Testing the textbook uncertainty estimate for a Coulomb-plus-quadratic potential in two dimensions

(a) A particle in two dimensions has H = −∇² + V with V = r²/4 − 4/r (ħ²/2m = 1). E₀ is its lowest energy with angular momentum ℓ = 1. The kinetic energy here is at least 4/⟨r²⟩. Let C be the minimum over s > 0 of F = 4/s² + V(s). Prove or refute the claim E₀ ≥ C.
(b) As in (a), with V = r²/4 − 6/r.
(c) As in (a), with V = r²/4 − 10/r.

Bounds, including those on C, are rounded outwards (lower ones down, upper ones up). Gaps and percentages come from the rounded numbers as printed.

(a) Writing ψ = re^(iθ)f(r) makes f a radial function in 4 dimensions, with ∇²f = f″ + 3f′/r and weight r³.

Jensen's inequality would settle it if V were convex in r², but −4/r is concave in it. Here F = s²/4 − 4/s + 4/s², and
  s²(F + 1/3) = s⁴/4 + s²/3 − 4s + 4 = (1/4)(s² − 2)² + (4/3)(s − 3/2)² ≥ 0
while F(3/2) = 9/16 − 8/3 + 16/9 = −47/144 < −0.326. So C is at most that, and at least −1/3 > −0.334.

The state f = e^(−ar) has ⟨rⁿ⁺¹⟩/⟨rⁿ⟩ = (n + 4)/(2a), and kinetic energy a². So ⟨H⟩ = a² + 5/(4a²) − 8a/3, which has a minimum near a = 1.62, and a = 3/2 gives E₀ ≤ 9/4 + 5/9 − 4 = −43/36 < −1.194. That is less than C, so the claim is false.

A valid lower bound. For real W(r), integrating ‖f′ + Wf‖² by parts gives H = A†A + U, with A = d/dr + W and U = V + div W − W², where div W = W′ + 3W/r (it is enough to treat f that vanish near r = 0). As A†A ≥ 0, E₀ ≥ inf U, and a number lies under U if the difference can be written with no negative term. With W = br + a, U = (1/4 − b²)r² − 2abr + 4b − a² + (3a − 4)/r, and inf U is largest near a = 1.33 and b = 0.199. For W = r/5 + 4/3,
  div W = 4/5 + 4/r and W² = r²/25 + 8r/15 + 16/9
  U = 21r²/100 − 8r/15 − 44/45
  U + 1244/945 = 21r²/100 − 8r/15 + 64/189 = (21/100)(r − 80/63)² ≥ 0
so E₀ ≥ −1244/945 > −1.317.

So −1.317 ≤ E₀ ≤ −1.194, a gap of 4.8% of the kinetic energy (2.56). Numerically (uncertified) E₀ ≈ −1.2517. On the same scale the lower bound misses it by 2.6%, and the upper by 2.3%. C ≈ −0.3305 lies above the numerical E₀ by 36% of that scale.

(b) Jensen's inequality would settle it if V were convex in r², but −6/r is concave in it. Here F = s²/4 − 6/s + 4/s², and
  s²(F + 15/8) = s⁴/4 + 15s²/8 − 6s + 4 = (s − 5/4)²(s²/4 + 5s/8 + 31/64) + (41/16)(s − 9/8)² ≥ 0
while F(5/4) = 25/64 − 24/5 + 64/25 = −2959/1600 < −1.849. So C is at most that, and at least −15/8 = −1.875.

The state f = e^(−ar) has ⟨rⁿ⁺¹⟩/⟨rⁿ⟩ = (n + 4)/(2a), and kinetic energy a². So ⟨H⟩ = a² + 5/(4a²) − 4a, which has a minimum near a = 2.13, and a = 2 gives E₀ ≤ 4 + 5/16 − 8 = −59/16 < −3.687. That is less than C, so the claim is false.

A valid lower bound. With W = br + a, U = (1/4 − b²)r² − 2abr + 4b − a² + (3a − 6)/r, and inf U is largest near a = 2.00 and b = 0.113. For W = r/8 + 2,
  div W = 1/2 + 6/r and W² = r²/64 + r/2 + 4
  U = 15r²/64 − r/2 − 7/2
  U + 113/30 = 15r²/64 − r/2 + 4/15 = (15/64)(r − 16/15)² ≥ 0
so E₀ ≥ −113/30 > −3.767.

So −3.767 ≤ E₀ ≤ −3.687, a gap of 1.8% of the kinetic energy (4.51). Numerically (uncertified) E₀ ≈ −3.7156. On the same scale the lower bound misses it by 1.1%, and the upper by 0.63%. C ≈ −1.8640 lies above the numerical E₀ by 41% of that scale.

(c) Jensen's inequality would settle it if V were convex in r², but −10/r is concave in it. Here F = s²/4 − 10/s + 4/s², and
  s²(F + 49/8) = s⁴/4 + 49s²/8 − 10s + 4 = (s − 3/4)²(s²/4 + 3s/8 + 319/64) + (25/16)(s − 7/8)² ≥ 0
while F(3/4) = 9/64 − 40/3 + 64/9 = −3503/576 < −6.081. So C is at most that, and at least −49/8 = −6.125.

The state f = e^(−ar) has ⟨rⁿ⁺¹⟩/⟨rⁿ⟩ = (n + 4)/(2a), and kinetic energy a². So ⟨H⟩ = a² + 5/(4a²) − 20a/3, which has a minimum near a = 3.37, and a = 7/2 gives E₀ ≤ 49/4 + 5/49 − 70/3 = −6457/588 < −10.981. That is less than C, so the claim is false.

A valid lower bound. With W = br + a, U = (1/4 − b²)r² − 2abr + 4b − a² + (3a − 10)/r, and inf U is largest near a = 3.33 and b = 0.0443. For W = r/20 + 10/3,
  div W = 1/5 + 10/r and W² = r²/400 + r/3 + 100/9
  U = 99r²/400 − r/3 − 491/45
  U + 441/40 = 99r²/400 − r/3 + 41/360 = (10/41)(r − 41/60)² + 59r²/16400 ≥ 0
so E₀ ≥ −441/40 = −11.025.

So −11.025 ≤ E₀ ≤ −10.981, a gap of 0.39% of the kinetic energy (11.3). Numerically (uncertified) E₀ ≈ −11.0003. On the same scale the lower bound misses it by 0.22%, and the upper by 0.17%. C ≈ −6.0938 lies above the numerical E₀ by 43% of that scale.